First stop band of a dielectric stack of four layers

An infinite stack of period 1 has thicknesses d = 0.4, 0.1, 0.4 and 0.1 and permittivities ε = 9, 3, 4 and 1. Let ν be the period over the vacuum wavelength, and λ = (2πν)². At normal incidence −(p u′)′ = λ w u, with p = 1 and w = ε. Bound the edges ν₁ and ν₂ of the first gap.

Bounds are rounded outwards (lower ones down, upper ones up). Percentages come from the printed numbers, and those after “at least” are rounded down.

The edges are the two lowest antiperiodic eigenvalues λⱼ = 1/xⱼ, and by Hadamard's theorem the period's transfer matrix has (2 + tr T)/4 = Π(1 − λxⱼ). A layer with r = d/p, m = wd and φ² = λrm multiplies (u, pu′) by [[cos φ, r sin φ/φ], [−λm sin φ/φ, cos φ]]. The running product T is a power series with exact rational coefficients, shown here cut short and rounded:

through layer | r | m | T₁₁ | T₁₂ | T₂₁ | T₂₂
1 | 0.4 | 3.6 | 1 − 0.72λ + 0.0864λ² | 0.4 − 0.096λ | −3.6λ + 0.864λ² | 1 − 0.72λ + 0.0864λ²
2 | 0.1 | 0.3 | 1 − 1.095λ + 0.18544λ² | 0.5 − 0.1745λ | −3.9λ + 1.1355λ² | 1 − 0.855λ + 0.12664λ²
3 | 0.4 | 1.6 | 1 − 2.975λ + 1.1735λ² | 0.9 − 0.71917λ | −5.5λ + 4.3062λ² | 1 − 1.975λ + 0.78184λ²
4 | 0.1 | 0.1 | 1 − 3.53λ + 1.6199λ² | 1 − 0.92133λ | −5.6λ + 4.6313λ² | 1 − 2.07λ + 0.86378λ²

The full, unrounded product has
(2 + tr T)/4 ≈ 1 − 1.4 λ + 0.62092500 λ² − 0.10961704 λ³ + 0.010316686 λ⁴ − 0.00060186611 λ⁵ + …

The xⱼ are the Green's operator's eigenvalues, all positive, and Newton's identities give its traces sₙ = Σ xⱼⁿ:
s₁ = Σr Σm/4 = 1×5.6/4 = 1.4
s₂ ≈ 1.4 s₁ − 0.62092500 × 2 ≈ 0.71815000
s₃ ≈ 1.4 s₂ − 0.62092500 s₁ + 0.10961704 × 3 ≈ 0.46496612
s₄ ≈ 1.4 s₃ − 0.62092500 s₂ + 0.10961704 s₁ − 0.010316686 × 4 ≈ 0.31723239
s₅ ≈ 1.4 s₄ − 0.62092500 s₃ + 0.10961704 s₂ − 0.010316686 s₁ + 0.00060186611 × 5 ≈ 0.22270371

Since x₁ ≤ s₁, ν₁ ≥ 0.134 (Lyapunov, Krein). The ratio sₙ/sₙ₋₁ bounds x₁ from below, being a weighted mean of the xⱼ. Likewise the roots of (s₃ − xs₂)(s₅ − xs₄) = (s₄ − xs₃)² are Ritz values, and bound x₁ and x₂ from below. From these s₂ to s₅, x² − 1.069271x + 0.2505637 ≈ 0, so x₁ ≥ 0.72244 and x₂ ≥ 0.346. Each leaves less of s₅ for the other: x₁⁵ + x₂⁵ ≤ s₅, with x₂ ≤ x₁, gives x₁ ≤ 0.73721 and x₂ ≤ 0.482. The exact traces confirm all four. Without rounding, in terms of ν = 1/(2π√x), and ending at other traces, against a true gap of about 0.06060 (uncertified, from the roots of 2 + tr T):

last trace | ν₁ | ν₂ | share of the gap proved
1 | ≥ 0.134 | ≥ 0.190 | none
2 | [0.172, 0.223] | ≥ 0.205 | none
3 | [0.180, 0.198] | ≥ 0.209 | 18.2%
4 | [0.1837, 0.1916] | [0.215, 0.452] | 38.6%
5 | [0.1853, 0.1873] | [0.229, 0.271] | 68.8%
6 | [0.18594, 0.18615] | [0.2421, 0.2499] | 92.3%
7 | [0.186014, 0.186033] | [0.2458, 0.2472] | 98.6%
8 | [0.1860205, 0.1860222] | [0.24650, 0.24670] | 99.8%
9 | [0.1860210, 0.1860213] | [0.246603, 0.246634] | 99.97%

Nine traces take 16 ms and forbid 0.1860213 < ν < 0.246603, a band 28% as wide as its central frequency. By their upper bounds, the two edges supply at least 52% and 29% of s₁, and 84% and 15% of s₃. The travel time is Σ√(rm) ≈ 1.20 + 0.173 + 0.800 + 0.100, so Bragg's condition gives ν ≈ 0.220, inside the gap.